A local energy with a node for a sum of exponentials

(a) A particle in three dimensions has H = −∇² + V with V = −36e^(−2r) − e^(−3r) (ħ²/2m = 1). E₀ < E₁ < … are its levels among s states. Bound the excited level E₁.
(b) As in (a), with V = −36e^(−2r) − 16e^(−3r).

Bounds are rounded outwards (lower ones down, upper ones up). Gaps and percentages come from the rounded numbers as printed.

(a) On u = rψ, with u(0) = 0, H acts as −u″ + Vu. Put z = 1 − e^(−r) ∈ (0, 1), so that z′ = 1 − z and V = −37 + 75z − 39z² + z³.

Let ξ = P exp(−∫W dr) have one node. States that vanish at ξ's node form a subspace of codimension one, on which Barta's argument works on each side, so E₁ ≥ inf U with U = Hξ/ξ = V + W′ − W² + (2WP′ − P″)/P. W is chosen to cancel the pole, and primes mean d/dr.

Take P = z − 1/3 and W = 7/3 − 17/(18z). Then
  2WP′ − P″ = −17/(9z) + 68/9 − 17z/3 = (17/(3z) − 17/3)(z − 1/3)
  V + W′ − W² = 17/(324z²) + 187/(54z) − 382/9 + 75z − 39z² + z³
  U = 17/(324z²) + 493/(54z) − 433/9 + 75z − 39z² + z³
  z²(U + 39/20) = 17/324 + 493z/54 − 8309z²/180 + 75z³ − 39z⁴ + z⁵ = (1 − z)[z(z − 1/2)²(37 − z) + (1/4)(z − 8/45)² + 191/8100] + 17/810 ≥ 0
so E₁ ≥ −39/20 = −1.95.

Upper bound. The eigenvalues of H on any two-dimensional subspace, its Ritz values, lie above E₀ and E₁ in turn. Take φ = z e^(−r/2) and the orthogonal χ = (z − 3/4)φ. Matrix elements are taken as (g, Hh) = ∫(g′h′ + Vgh). Averaging over the normalized φ², ⟨zⁿ⁺¹⟩/⟨zⁿ⟩ = (n + 3)/(n + 4), so ⟨1/z²⟩ = 3, ⟨1/z⟩ = 3/2, ⟨z⟩ = 3/4, ⟨z²⟩ = 3/5, ⟨z³⟩ = 1/2, ⟨z⁴⟩ = 3/7 and ⟨z⁵⟩ = 3/8. Then
  (φ, Hφ) = ⟨1/z² − 3/z − 139/4 + 75z − 39z² + z³⟩ = 3 − 9/2 − 139/4 + 225/4 − 117/5 + 1/2 = −29/10
  (φ, Hχ) = ⟨−3/(4z²) + 17/(4z) + 329/16 − 179z/2 + 417z²/4 − 159z³/4 + z⁴⟩ = −9/4 + 51/8 + 329/16 − 537/8 + 1251/20 − 159/8 + 3/7 = 373/560
  (χ, Hχ) = ⟨9/(16z²) − 75/(16z) − 467/64 + 1313z/16 − 2643z²/16 + 2145z³/16 − 81z⁴/2 + z⁵⟩ = 27/16 − 225/32 − 467/64 + 3939/64 − 7929/80 + 2145/32 − 243/14 + 3/8 = −11/70
  ‖χ‖² = ⟨9/16 − 3z/2 + z²⟩ = 9/16 − 9/8 + 3/5 = 3/80
The Ritz values solve (E + 29/10)(E + 88/21) = 139129/11760, so E₀ ≤ −1489/420 − √((271/420)² + 139129/11760) < −7.04 and E₁ ≤ −1489/420 + √((271/420)² + 139129/11760) < −0.04.

So −1.95 ≤ E₁ ≤ −0.04, a gap of 26% of the spacing E₁ − E₀ (7.37). Numerically (uncertified) E₁ ≈ −0.115. On the same scale the lower bound misses it by 25%, and the upper by 1.0%.

(b) Put z = 1 − e^(−r) ∈ (0, 1), so that z′ = 1 − z and V = −52 + 120z − 84z² + 16z³.

Take P = z − 1/3 and W = 5/2 − 1/z. Then
  2WP′ − P″ = −2/z + 8 − 6z = (6/z − 6)(z − 1/3)
  V + W′ − W² = 4/z − 233/4 + 120z − 84z² + 16z³
  U = 10/z − 257/4 + 120z − 84z² + 16z³
  z(U + 34/9) = 10 − 2177z/36 + 120z² − 84z³ + 16z⁴ = (z − 5/12)²[(1 − z)(164/3 − 16z) + 121/45] + (44/45)(z − 5/24)² ≥ 0
so E₁ ≥ −34/9 > −3.78.

Upper bound. Take φ = z e^(−r) and the orthogonal χ = (z − 3/5)φ. Averaging over the normalized φ², ⟨zⁿ⁺¹⟩/⟨zⁿ⟩ = (n + 3)/(n + 5), so ⟨1/z²⟩ = 6, ⟨1/z⟩ = 2, ⟨z⟩ = 3/5, ⟨z²⟩ = 2/5, ⟨z³⟩ = 2/7, ⟨z⁴⟩ = 3/14 and ⟨z⁵⟩ = 1/6. Then
  (φ, Hφ) = ⟨1/z² − 4/z − 48 + 120z − 84z² + 16z³⟩ = 6 − 8 − 48 + 72 − 168/5 + 32/7 = −246/35
  (φ, Hχ) = ⟨−3/(5z²) + 22/(5z) + 109/5 − 118z + 852z²/5 − 468z³/5 + 16z⁴⟩ = −18/5 + 44/5 + 109/5 − 354/5 + 1704/25 − 936/35 + 24/7 = 183/175
  (χ, Hχ) = ⟨9/(25z²) − 96/(25z) − 122/25 + 432z/5 − 5431z²/25 + 5664z³/25 − 516z⁴/5 + 16z⁵⟩ = 54/25 − 192/25 − 122/25 + 1296/25 − 10862/125 + 11328/175 − 774/35 + 8/3 = −452/2625
  ‖χ‖² = ⟨9/25 − 6z/5 + z²⟩ = 9/25 − 18/25 + 2/5 = 1/25
The Ritz values solve (E + 246/35)(E + 452/105) = 33489/1225, so E₀ ≤ −17/3 − √((143/105)² + 33489/1225) < −11.06 and E₁ ≤ −17/3 + √((143/105)² + 33489/1225) = √12874/21 − 17/3 < −0.26.

So −3.78 ≤ E₁ ≤ −0.26, a gap of 32% of the spacing E₁ − E₀ (10.9). Numerically (uncertified) E₁ ≈ −0.550. On the same scale the lower bound misses it by 30%, and the upper by 2.7%.